Pair creation of bosons on two triangles that share a side

The a are boson annihilation operators. Enclose the lowest eigenvalue E₀ of
  (a) H = 5a₁†a₁ + 8a₂†a₂ + 8a₃†a₃ + 5a₄†a₄ + (a₁a₂ + a₁a₃ + 2a₂a₃ + a₂a₄ + a₃a₄ + h.c.)
  (b) H = 10a₁†a₁ + 10a₂†a₂ + 9a₃†a₃ + 7a₄†a₄ + (2a₁a₂ − 2a₁a₃ + a₂a₃ + a₂a₄ + a₃a₄ + h.c.)
  (c) H = 8a₁†a₁ + 7a₂†a₂ + 7a₃†a₃ + 8a₄†a₄ − (2a₁a₂ + 2a₁a₃ − 2a₂a₃ + 2a₂a₄ + 2a₃a₄ + h.c.)
  (d) H = 7a₁†a₁ + 7a₂†a₂ + 7a₃†a₃ + 7a₄†a₄ + (2a₁a₂ + 2a₁a₃ + 2a₂a₃ + 2a₂a₄ + 2a₃a₄ + h.c.)

Bounds are rounded outwards (lower ones down, upper ones up). Percentages come from the rounded numbers as printed.

(a) Write |A|² for A†A, and share each pair term between the squares of its two sites:
  |8a₁ + a₂† + a₃†|² = 2 + 64a₁†a₁ + a₂†a₂ + a₃†a₃ + (8a₁a₂ + 8a₁a₃ + a₃†a₂ + h.c.)
  |a₁† + 14a₂ + 2a₃† + a₄†|² = 6 + a₁†a₁ + 196a₂†a₂ + 4a₃†a₃ + a₄†a₄ + (14a₁a₂ + 2a₃†a₁ + a₄†a₁ + 28a₂a₃ + 14a₂a₄ + 2a₄†a₃ + h.c.)
  |a₁† + 2a₂† + 14a₃ + a₄†|² = 6 + a₁†a₁ + 4a₂†a₂ + 196a₃†a₃ + a₄†a₄ + (2a₂†a₁ + 14a₁a₃ + a₄†a₁ + 28a₂a₃ + 2a₄†a₂ + 14a₃a₄ + h.c.)
  |a₂† + a₃† + 8a₄|² = 2 + a₂†a₂ + a₃†a₃ + 64a₄†a₄ + (a₃†a₂ + 8a₂a₄ + 8a₃a₄ + h.c.)
Subtracting these from H with weights 1/16, 1/28, 1/28, 1/16 leaves R, where
  56R = −38 + 52a₁†a₁ + 41a₂†a₂ + 41a₃†a₃ + 52a₄†a₄ − (4a₂†a₁ + 4a₃†a₁ + 4a₄†a₁ + 7a₃†a₂ + 4a₄†a₂ + 4a₄†a₃ + h.c.).
Its quadratic part is diagonally dominant, hence nonnegative, so E₀ ≥ −19/28 ≥ −0.6786.

For an upper bound, take (14 − a₁†a₂† − a₁†a₃† − 2a₂†a₃† − a₂†a₄† − a₃†a₄†)|0⟩. With amplitudes v₀ and vᵢⱼ, pair couplings g and frequencies ω, the energy is 2v₀Σ gᵢⱼvᵢⱼ + Σ (ωᵢ + ωⱼ)vᵢⱼ² over the squared norm. So ⟨H⟩ = [28·(−8) + 13 + 13 + 16·4 + 13 + 13]/204 = −9/17 ≤ −0.5294.

Hence −0.6786 ≤ E₀ ≤ −0.5294, a gap of 28% of the trial energy's depth below the vacuum (at 0). Numerically (uncertified) E₀ ≈ −0.5821, so the lower bound has 65% of the slack.

(b) Take
  |9a₁ + a₂† − a₃†|² = 2 + 81a₁†a₁ + a₂†a₂ + a₃†a₃ + (9a₁a₂ − 9a₁a₃ − a₃†a₂ + h.c.)
  |2a₁† + 18a₂ + a₃† + a₄†|² = 6 + 4a₁†a₁ + 324a₂†a₂ + a₃†a₃ + a₄†a₄ + (36a₁a₂ + 2a₃†a₁ + 2a₄†a₁ + 18a₂a₃ + 18a₂a₄ + a₄†a₃ + h.c.)
  |−2a₁† + a₂† + 16a₃ + a₄†|² = 6 + 4a₁†a₁ + a₂†a₂ + 256a₃†a₃ + a₄†a₄ − (2a₂†a₁ + 32a₁a₃ + 2a₄†a₁ − 16a₂a₃ − a₄†a₂ − 16a₃a₄ + h.c.)
  |a₂† + a₃† + 12a₄|² = 2 + a₂†a₂ + a₃†a₃ + 144a₄†a₄ + (a₃†a₂ + 12a₂a₄ + 12a₃a₄ + h.c.)
Subtracting these from H with weights 1/9, 1/36, 1/32, 1/24 leaves R, where
  288R = −190 + 220a₁†a₁ + 235a₂†a₂ + 236a₃†a₃ + 271a₄†a₄ + (18a₂†a₁ − 16a₃†a₁ + 2a₄†a₁ + 20a₃†a₂ − 9a₄†a₂ − 8a₄†a₃ + h.c.).
Its quadratic part is diagonally dominant, hence nonnegative, so E₀ ≥ −95/144 ≥ −0.6598.

For an upper bound, take (16 − 2a₁†a₂† + 2a₁†a₃† − a₂†a₃† − a₂†a₄† − a₃†a₄†)|0⟩. So ⟨H⟩ = [32·(−11) + 20·4 + 19·4 + 19 + 17 + 16]/267 = −48/89 ≤ −0.5393.

Hence −0.6598 ≤ E₀ ≤ −0.5393, a gap of 22% of the trial energy's depth below the vacuum (at 0). Numerically E₀ ≈ −0.5978, so the lower bound has 51% of the slack.

(c) Take
  |6a₁ − a₂† − a₃†|² = 2 + 36a₁†a₁ + a₂†a₂ + a₃†a₃ − (6a₁a₂ + 6a₁a₃ − a₃†a₂ + h.c.)
  |−a₁† + 6a₂ + a₃† − a₄†|² = 3 + a₁†a₁ + 36a₂†a₂ + a₃†a₃ + a₄†a₄ − (6a₁a₂ + a₃†a₁ − a₄†a₁ − 6a₂a₃ + 6a₂a₄ + a₄†a₃ + h.c.)
  |−a₁† + a₂† + 6a₃ − a₄†|² = 3 + a₁†a₁ + a₂†a₂ + 36a₃†a₃ + a₄†a₄ − (a₂†a₁ + 6a₁a₃ − a₄†a₁ − 6a₂a₃ + a₄†a₂ + 6a₃a₄ + h.c.)
  |−a₂† − a₃† + 7a₄|² = 2 + a₂†a₂ + a₃†a₃ + 49a₄†a₄ + (a₃†a₂ − 7a₂a₄ − 7a₃a₄ + h.c.)
Subtracting these from H with weights 1/6, 1/6, 1/6, 1/7 leaves R, where
  42R = −68 + 70a₁†a₁ + 22a₂†a₂ + 22a₃†a₃ + 28a₄†a₄ + (7a₂†a₁ + 7a₃†a₁ − 14a₄†a₁ − 13a₃†a₂ + 7a₄†a₂ + 7a₄†a₃ + h.c.).
The quadratic part of 42R is (7/4)|−2a₁ + a₂ + a₃ + 4a₄|² + (7/4)|6a₁ + a₂ + a₃|² + (1/74)|37a₂ − 33a₃|² + (140/37)|a₃|², so E₀ ≥ −34/21 ≥ −1.6191.

For an upper bound, take (8 + a₁†a₂† + a₁†a₃† − a₂†a₃† + a₂†a₄† + a₃†a₄†)|0⟩. So ⟨H⟩ = [16·(−10) + 15 + 15 + 14 + 15 + 15]/69 = −86/69 ≤ −1.2463.

Hence −1.6191 ≤ E₀ ≤ −1.2463, a gap of 30% of the trial energy's depth below the vacuum (at 0). Numerically E₀ ≈ −1.5156, so the upper bound has 72% of the slack.

(d) Take
  |5a₁ + a₂† + a₃†|² = 2 + 25a₁†a₁ + a₂†a₂ + a₃†a₃ + (5a₁a₂ + 5a₁a₃ + a₃†a₂ + h.c.)
  |a₁† + 5a₂ + a₃† + a₄†|² = 3 + a₁†a₁ + 25a₂†a₂ + a₃†a₃ + a₄†a₄ + (5a₁a₂ + a₃†a₁ + a₄†a₁ + 5a₂a₃ + 5a₂a₄ + a₄†a₃ + h.c.)
  |a₁† + a₂† + 6a₃ + a₄†|² = 3 + a₁†a₁ + a₂†a₂ + 36a₃†a₃ + a₄†a₄ + (a₂†a₁ + 6a₁a₃ + a₄†a₁ + 6a₂a₃ + a₄†a₂ + 6a₃a₄ + h.c.)
  |a₂† + a₃† + 6a₄|² = 2 + a₂†a₂ + a₃†a₃ + 36a₄†a₄ + (a₃†a₂ + 6a₂a₄ + 6a₃a₄ + h.c.)
Subtracting these from H with weights 1/5, 1/5, 1/6, 1/6 leaves R, where
  30R = −55 + 49a₁†a₁ + 44a₂†a₂ + 13a₃†a₃ + 19a₄†a₄ − (5a₂†a₁ + 6a₃†a₁ + 11a₄†a₁ + 11a₃†a₂ + 5a₄†a₂ + 6a₄†a₃ + h.c.).
The quadratic part of 30R is (1/13)|−6a₁ − 11a₂ + 13a₃ − 6a₄|² + (1/2743)|−179a₁ − 131a₂ + 211a₄|² + (3/4220)|−131a₁ + 200a₂|² + (447/20)|a₁|², so E₀ ≥ −11/6 ≥ −1.8334.

For an upper bound, take (8 − a₁†a₂† − a₁†a₃† − a₂†a₃† − a₂†a₄† − a₃†a₄†)|0⟩. So ⟨H⟩ = [16·(−10) + 14 + 14 + 14 + 14 + 14]/69 = −30/23 ≤ −1.3043.

Hence −1.8334 ≤ E₀ ≤ −1.3043, a gap of 41% of the trial energy's depth below the vacuum (at 0). Numerically E₀ ≈ −1.6285, so the upper bound has 61% of the slack.